Entropy of a three-state model with exclusions up to second neighbours on the square lattice

Each site of the infinite square lattice is in one of the states a, b, c. Nearest neighbours may not form the pairs ac or bb, and diagonal neighbours may not form the pairs aa or bc, in either order. All allowed configurations have weight 1. Bound κ = lim Z^(1/N), where Z sums these weights on a rectangle of N sites with free boundaries. The entropy per site is ln κ.

Bounds are rounded outwards (lower ones down, upper ones up). Gaps and percentages come from the printed numbers.

Let λₙ and μₙ be the growth factors of Z per row on an open strip and on a cylinder, with rows of n sites. Building Z column by column instead uses a matrix S that is symmetric, because the weights are mirror symmetric. Rayleigh's principle for S, with half of a strip as trial vector, gives κ^(n−m) ≥ λₙ/λₘ for odd m < n, and tr Sⁿ gives κⁿ ≤ μₙ for even n (Calkin–Wilf).

Each growth factor is the top eigenvalue of a transfer matrix T. Rows equivalent under spatial symmetry form one class, as do those joined by a slash, which continue alike. Entry (i, j) sums the weights of all rows of class j that can follow one of class i. Rows that are forbidden, or that nothing can follow, are left out.

Strip of 1, on a, b, c: T = [1 1 0; 1 0 1; 0 1 1], so λ₁ = 2.
Strip of 2, on ab, bc, cc: T = [0 1 0; 1 1 0; 0 0 1] has the characteristic factor x² − x − 1, so λ₂ = (1 + √5)/2 ≈ 1.6180. Closing it changes nothing, so μ₂ = λ₂.
Strip of 3, on aba/abc, bab, bcb, cbc, ccc: T = [0 0 1 0 0; 0 0 0 1 0; 3 0 0 1 0; 0 1 1 0 0; 0 0 0 0 1] has the characteristic factor x⁴ − 5x² + 3, so λ₃ ≈ 2.0743.
Cylinder of 3, on ccc alone: μ₃ = 1.
Strip of 4, on abab/babc, abcb, bcbc, cccc: T = [0 0 1 0; 0 1 1 0; 2 1 1 0; 0 0 0 1] has the characteristic factor x³ − 2x² − 2x + 2, so λ₄ ≈ 2.4812.
Cylinder of 4, on abab/abcb, bcbc, cccc: T = [0 1 0; 3 1 0; 0 0 1] has the characteristic factor x² − x − 3, so μ₄ = (1 + √13)/2 ≈ 2.3028.
Strip of 5, on ababa/ababc/abcba/cbabc, abcbc, babab, babcb, bcbcb, cbcbc, ccccc: T = [0 0 0 0 1 0 0; 0 0 0 1 1 0 0; 0 0 0 0 0 1 0; 0 1 0 0 0 1 0; 5 2 0 0 0 1 0; 0 0 1 2 1 0 0; 0 0 0 0 0 0 1] has the characteristic factor x⁶ − 12x⁴ + 24x² − 5, so λ₅ ≈ 3.0885.
Cylinder of 6, on ababab/ababcb, abcbcb, bcbcbc, cccccc: T = [0 0 1 0; 0 1 1 0; 4 3 1 0; 0 0 0 1] has the characteristic factor x² − 4x + 2, so μ₆ = 2 + √2 ≈ 3.4142.

Each eigenvalue lies between a Rayleigh quotient and the largest ratio (Tv)ᵢ/vᵢ of a positive vector (Collatz–Wielandt), and what follows uses those enclosures unrounded, or the exact values. The table takes the best m, and gives the least gap so far in ln κ over the entropy, Δ ≈ 0.204 per site.
n | m | κ ≥ | κ ≤ | gap/Δ | time
2 | 1 | 0.8090 | 1.2721 | 222% | <0.01 s
3 | 1 | 1.0184 | – | 109% | <0.01 s
4 | 3 | 1.1961 | 1.2319 | 14% | <0.01 s
5 | 3 | 1.2202 | – | 4.7% | <0.01 s
6 | 3 | 1.2185 | 1.2272 | 2.8% | <0.01 s
7 | 5 | 1.2238 | – | 1.4% | <0.01 s
8 | 5 | 1.2232 | 1.2263 | 1.0% | 0.06 s
9 | 7 | 1.2252 | – | 0.44% | 0.03 s
10 | 7 | 1.22502 | 1.22606 | 0.34% | 0.7 s
11 | 9 | 1.22571 | – | 0.14% | 0.7 s
12 | 9 | 1.225649 | 1.226006 | 0.12% | 8 s

Parity matters here: λ₃/λ₂ = 1.282 exceeds κ and μ₃^(1/3) = 1.000 is below κ. The trial vector may also weight the states a, b, c along each side of the strip: (1, 50, 1) lifts √(λ₃/λ₁) from 1.0184 to 1.2068, and (1, 5, 2) lifts √(λ₅/λ₃) from 1.220219 to 1.225927.

Altogether 1.225927 ≤ κ ≤ 1.226006, so 0.203697 ≤ ln κ ≤ 0.203762. Averaging each interaction independently, like Pauling, gives κ ≈ 3 × (2/3)² × 4/9 = 0.59259, whose logarithm lies 356% of Δ below the lower bound.